Bazley's matrices for the lowest S state of two particles of masses 3/2 and 1 around a charge 4

In the continuum, with a fixed nucleus, in units of 1/4 bohr and 16 hartree,
H = p₁²/3 + p₂²/2 − 1/r₁ − 1/r₂ + 1/(4r₁₂).
Bound E, the bottom of the spectrum with L = 0 and even parity.

Final and intermediate bounds are rounded outwards (lower ones down, upper ones up), with their coefficients rounded in the safe direction. Gaps come from the printed bounds.

1. No repulsion. The lowest S levels Eₖ are −5/4 (1s1s), −7/8 (1s2s), −29/36 (1s3s) and −25/32 (1s4s), with the continuum at −3/4, so E ≥ −1.25. The radial functions, before normalizing, are
1s of particle 1: e^(−3r/2); 1s of particle 2: e^(−r); 2s of particle 2: (2 − r)e^(−r/2); 3s of particle 2: (27 − 18r + 2r²)e^(−r/3).

2. The matrix B of r₁₂. With x < y the two radii, r₁₂'s Legendre series contains (x²/(3y) + y)P₀. Call the radial integrals Dₖ. For example, particle 1's 1s cloud, spherically averaged, lies at a mean distance r + 4/(9r) − (4/(9r) + 1/3)e^(−3r) from a point at radius r.
B₁₁ = D₀ = 1.852
B₁₂ = D₀ ≈ −0.496624
B₂₂ = D₀ ≈ 6.10059
B₁₃ = D₀ ≈ −0.212197
B₂₃ = D₀ ≈ −1.82474
B₃₃ = D₀ ≈ 13.5463

3. Projecting the repulsion. On any span of these states, 1/(4r₁₂) ≥ B⁻¹/4 by Cauchy–Schwarz, while states outside it keep at least the next bare level. With 1s1s alone, B₁₁ = 1.852 gives E ≥ min(−5/4 + 1/(4·1.852), −7/8) = −2065/1852 ≥ −1.1151.
For more states, let M = 4B + diag(1/(Eₖ − e)). By Sylvester's law of inertia, the projected operator has as many levels below e as there are Eₖ < e, less the number of M's negative pivots. Each M below comes from the rounded B, and its pivots have the same signs with the exact B.
With 1s2s added, at e = −1.1125, above one bare level, M ≈ [0.13527, −1.986496; −1.986496, 28.61289] has pivots 0.14, −0.56. So E ≥ −1.1125.
With 1s3s added, at e = −1.1119, above one bare level, M ≈ [0.16687, −1.986496, −0.848788; −1.986496, 28.62355, −7.29896; −0.848788, −7.29896, 57.4495] has pivots 0.17, 4.98, −7.74. So E ≥ −1.1119.
Likewise, at e = −0.8316, above two bare levels, M ≈ [5.01794, −1.986496, −0.848788; −1.986496, 1.36089, −7.29896; −0.848788, −7.29896, 92.5811] has pivots 5.02, 0.57, −9.03, so the second S level is at least −0.8316.

4. A trial state. Couple the orbitals e^(−5r) (s) and e^(−3r) (s), which have ⟨p²⟩ = 25 and 9, and ⟨1/r⟩ = 5 and 3.
The first has the potential 1/r − (1/r + 5)e^(−10r), which over the second's radial density 108r²e^(−6r) gives F⁰ ≈ 3 − 0.421875 − 0.263672 = 2.314453.
Multiplying the exponents by t gives ⟨H⟩ ≤ 12.83334t² − 7.421386t, whose minimum at t ≈ 0.2891 proves E ≤ −1.0729.

Result: −1.1119 ≤ E ≤ −1.0729. Relative to the trial energy's rise above step 1, 0.1771, the gaps are 23.8% (one state), 22.4% (two states) and 22.0% (three states). A large basis gives −1.0766 (uncertified), 0.0353 above the lower bound and 0.0037 below the upper. Removing the outer particle within this sector takes between 5.16 and 5.80 hartrees.